Bose–Hubbard model on the rectangular lattice at filling 1

Each site of the infinite rectangular lattice holds any number of bosons, n = b†b. A site has 2 horizontal bonds and 2 vertical bonds.
H = −Σ_horizontal K_ij − ½ Σ_vertical K_ij + Σ u_i, with K_ij = b_i†b_j + h.c. and u = (3/2)n(n − 1).
Bound e, the lowest energy per site at mean density ⟨n⟩ = 1.

Bounds and percentage ranges are rounded outwards (lower ends down, upper ends up). Gaps and other percentages come from the printed numbers.

Anderson's bound writes H as a sum of overlapping cluster Hamiltonians h, each at least its lowest level. A chemical potential handles the density: replacing u by v = u + 0.3n shifts e by 0.3. Each h conserves N = Σ n, so small N can be diagonalized (levels at or near the minimum are rounded down, to certified floors). For the tail of large N, h is bounded by a sum of one-site floors, since ±K_ij ≤ n_i + n_j.
A horizontal bond has h = −K₁₂ + (1/3)(v₁ + v₂). On |1, 1⟩, |2, 0⟩ (symmetrized) it is [0.2, −2; −2, 1.2]. For N = 0…4 the lowest levels are 0, −0.9, −1.3616, −1.346, −0.847. For whole n the floor is 0.5n² − 1.4n ≥ n − 2.8 on each end, so h ≥ N − 5.6, which is at least −0.6 from N = 5 on.
A vertical bond has 1/2 times the h of a horizontal bond.
So e ≥ −0.3 − 1.3616 − 0.6808 ≥ −2.343.

For the star of bonds around a site, let h be 0.59u + 0.28n at the centre, plus the mean of 0.29u + 0.39n − K over its 2 horizontal neighbours, plus the mean of 0.12u + 0.24n − 0.5K over its 2 vertical neighbours. For N = 0…8 the lowest levels are 0, −0.563, −0.872, −1.049, −1.133, −1.1417, −1.08, −0.951, −0.756, and none is below −0.496 from there to N = 11. For whole n the floor is 0.885n² − 2.105n ≥ 0.3n − 1.52 on the centre, 0.2175n² − 0.5225n ≥ 0.3n − 0.775 on each of 2 tips and 0.09n² − 0.22n ≥ 0.3n − 0.75 on each of 2 tips, so h ≥ 0.3N − 4.57, which is at least −0.97 from N = 12 on. The stars add up to H with u replaced by u + 0.91n, so e ≥ −0.91 − 1.1417 ≥ −2.052.

Trial states bound e from above. The best Gutzwiller product of one-site states that was found has probabilities P(0), P(1), … ≈ 0.262, 0.506, 0.202, 0.028, 0.002, <0.001, … with |⟨b⟩| = 0.96. From its unrounded amplitudes, on-site energy 0.8854 and hopping −2.766 give e ≤ −1.880. Products of clusters of 2 sites, holding 1/2 of the horizontal bonds, give −1.897. Those of 4 sites, holding 3/4 of the horizontal bonds, give −1.907.

In the table, a cluster's bonds first have equal weights within a class, each with its share of its ends. Then each u, n and bond gets its own weight. The chemical potential is optimized for every entry. Sectors up to the listed N are certified one by one, on symmetric states, which hold the lowest level by Perron–Frobenius. Gaps from the reweighted bounds to −1.907 are relative to T = 2.77, the size of the hopping energy in the cluster product.
clusters | sites | N ≤ | states in the largest sector | e ≥ (equal) | e ≥ (reweighted) | gap | seconds
bonds | 2, 2 | 24 | 13 | −2.343 | −2.343 | 16% | 0.2
4-rings | 4 | 10 | 76 | −2.115 | −2.115 | 7.5% | 0.06
stars | 5 | 13 | 756 | −2.056 | −2.052 | 5.2% | 0.6
two 4-rings on one bond | 6, 6 | 15 | 3936 | −2.051 | −2.034 | 4.6% | 2

Once averaged over the lattice's symmetries, a state has the same ⟨n⟩, ⟨u⟩ and ⟨K⟩ throughout each class, and reweighting exploits that. The optimum of the equally weighted two 4-rings on one bond has these uncertified averages (leaving out a cluster whose bonds' best weights are nearly 0, where any missing share lies):
part | averages | its best share of the class's u or K
α: 4 sites of degree 2 | ⟨n⟩ = 1.00, ⟨u⟩ = 0.747 | 0.32
β: 2 sites of degree 3 | ⟨n⟩ = 1.00, ⟨u⟩ = 0.793 | 0.67
4 horizontal bonds α–β | ⟨K⟩ = 1.89 | 1.00
2 vertical bonds α–α | ⟨K⟩ = 1.84 | 0.16
1 vertical bond β–β | ⟨K⟩ = 1.82 | 0.83
After reweighting, ⟨u⟩ = 0.779 on sites, ⟨K⟩ = 1.88 on horizontal bonds and ⟨K⟩ = 1.86 on vertical bonds. Leaving the weights of n, of u or of the bonds unoptimized gives −2.038, −2.050 or −2.050. With all weights free, also making equivalent sites agree on every P(n) up to n = 4 adds nothing visible. Thus −2.034 ≤ e ≤ −1.907, and the Gutzwiller bound is too high by 0.97% to 5.6% of T.

With the hopping scaled by s, using reweighted two 4-rings on one bond:
s | e ≥ | Gutzwiller e ≤ | its largest |⟨b⟩|
1/4 | −0.165 | −0.062 | 0.67
1/2 | −0.689 | −0.566 | 0.89
3/4 | −1.342 | −1.201 | 0.94
5/4 | −2.744 | −2.580 | 0.97
3/2 | −3.465 | −3.293 | 0.98
2 | −4.924 | −4.740 | 0.99
As e is concave in s, the true hopping energy at s = 1 is at least (−4.924 + 1.907)/1 = −3.017 and at most (−1.907 + 0.689)/0.5 = −2.436.